The dipole moment μ_y of NH₂Br from density matrices under an energy cap

NH₂Br has the mirror plane yz, with z pointing from N to Br and the NH₂ bisector tilted by ω from −z towards +y. It has N–H = 1.03 Å, N–Br = 1.92 Å, ∠HNH = 105° and ω = 68°. Ĥ is the Coulomb Hamiltonian of 10 electrons (34 more are frozen) in 8 orbitals: 5a″² 14a′² 15a′² 6a″² 16a′² of Hartree–Fock (RHF) in cc-pVDZ, and the 3 virtual combinations closest to the STO-3G space. Its rounded integrals define a finite-basis problem, not the continuum one. Energies are in mEh, with totals counted from E(RHF) = −2627.960 Eh. The Fock levels are 5a″ −677 (57% on N), 14a′ −569 (57% on N), 15a′ −494 (53% on N), 6a″ −414 (96% on Br), 16a′ −387 (74% on Br), 17a′ 212, 18a′ 551 (59% on H) and 7a″ 572 (59% on H). Percentages are uncertified weights of orbitals on sets of like atoms and, below, of vectors in excitations i → a of the RHF determinant (only the largest are listed).

ψ is the lowest of 606 ¹A′ states (in Cs), and A is the dipole moment μ_y, Σqy over all charges q, about the centre of nuclear charge (in D). Operators are projected on these states. Enclose ⟨A⟩ in ψ by semidefinite programs over the 583 elements of the one- and two-electron density matrices, given the electron number N, the spin S and an upper bound U on the energy. Bounds are rounded outwards. Widths are taken from the printed bounds; other table entries, intermediate steps and diagnostics use unrounded values.

The one-electron matrix of A has the rounded eigenvalues −2.95, −2.7, −0.59, 0.08, 0.12, 0.29, 0.69, 1.07, and the frozen electrons add 2.20. Filling the unrounded ones from either end with 5 pairs gives A₋ = −9.9 ≤ A ≤ A₊ = 6.7. Shell by shell, RHF gives 2.203 (frozen electrons) − 2×1.009 (5a″) + 2×0.009 (14a′) + 2×0.531 (15a′) + 2×0.064 (6a″) + 2×0.200 (16a′) ≈ 1.79. Every state has ⟨O†O⟩ ≥ 0 for O ~ aa (D), a†a† (Q) and a†a (G), and ⟨O†O + OO†⟩ ≥ 0 for aaa (T1) and a†aa (T2). For O ~ a†a that keep its spin and spatial symmetry, the eigenstate ψ also obeys 13 Brillouin equations ⟨[Ĥ, O]⟩ = 0 (B) and, being the lowest, stability, ⟨[O†, [Ĥ, O]]⟩ ≥ 0 (St). So ⟨A⟩ lies between the extremes of A over all density matrices that pass these tests and have ⟨Ĥ⟩ ≤ U; no gap is needed. With U = −51.82, from full CI, verified dual solutions give these intervals, whose widths are in units of 0.114, the distance from RHF's 1.792 to the uncertified true 1.678:
conditions | largest block | seconds | energy ≥ | ⟨A⟩ | width
D and occupations ≤ 2 | 21 | 0.31 | −4920 | [−9.9, 6.7] | 150
DQ | 21 | 0.40 | −184 | [−1.0, 3.3] | 38
DQG | 34 | 0.85 | −56.9 | [1.23, 2.06] | 7.3
DQG + B | 34 | 0.76 | −56.9 | [1.53, 1.74] | 1.8
DQG + T1 + T2 | 260 | 27 | −51.905 | [1.62, 1.73] | 0.96
DQG + T1 + T2 + B | 260 | 25 | −51.905 | [1.666, 1.689] | 0.20

B removes 75% of the DQG width. It cannot raise the energy bound, since the relaxed set is closed under orbital rotations. T1 and T2 take the distance from that bound to U from 5.08 to 0.085, for which a square-root law predicts a width of 0.83×√(0.085/5.08) ≈ 0.11; it is 0.11. Keeping occupations between 0 and 2, DQG + B gives [1.49, 1.76] without D, [1.40, 1.77] without Q and [−0.4, 2.0] without G.

On states of this N and S, with the squares O†O sorted by O's spin, the DQG certificates read, with rounded multipliers, A − 1.23 ⪰ 0.0411(U − Ĥ) + squares, whose mean in ψ includes 62% from singlet G, 19% from triplet G and 9.3% from singlet Q; and 2.06 − A ⪰ 0.0392(U − Ĥ) + squares, whose mean in ψ includes 60% from singlet G, 20% from triplet G and 7.7% from singlet Q. DQG's extreme one-electron density matrices (uncertified) differ most in:
element | of A | at the minimum | in ψ | at the maximum
5a″–7a″ | 1.57 | −0.075 | −0.011 | 0.052
16a′–17a′ | 0.37 | −0.045 | 0.017 | 0.079
14a′–18a′ | 0.95 | −0.065 | −0.011 | 0.035
14a′–17a′ | 0.2 | −0.069 | −0.038 | −0.001
The minimum has |⟨[Ĥ, O]⟩| = 150 for the rotation of 5a″ into 7a″, and a violated doublet T2 condition, led by a†(17a′) a(18a′) a(14a′). The maximum has |⟨[Ĥ, O]⟩| = 160 for the rotation of 5a″ into 7a″, and a violated doublet T2 condition, led by a†(14a′) a(15a′) a(17a′).

Looser caps give these intervals, beside the extremes over genuine states under the same cap:
cap U | all ¹A′ states (uncertified) | DQG | DQG + B | DQG + B + St
none | – | [−9.9, 6.7] | [−8.3, 3.9] | [−5.2, 3.1]
0 (RHF) | [0.3, 2.9] | [0.2, 3.0] | [1.15, 1.89] | [1.15, 1.89]
−50.2 (CISD) | [1.45, 1.91] | [1.17, 2.12] | [1.51, 1.75] | [1.51, 1.75]
−51.82 (full CI) | [1.667, 1.689] | [1.23, 2.06] | [1.53, 1.74] | [1.53, 1.74]

Under the RHF and CISD caps, DQG + B gives a narrower interval than perfect knowledge of which density matrices belong to states would. With no cap, B and St leave 50% of DQG's interval, and B alone 73%. The RHF value, 1.7918, is first excluded by DQG + B, and DQG + T1 + T2 + B proves that correlation in this space lowers ⟨A⟩ by 0.102 to 0.126 D. ⟨A⟩ is positive, as DQG is the first to prove.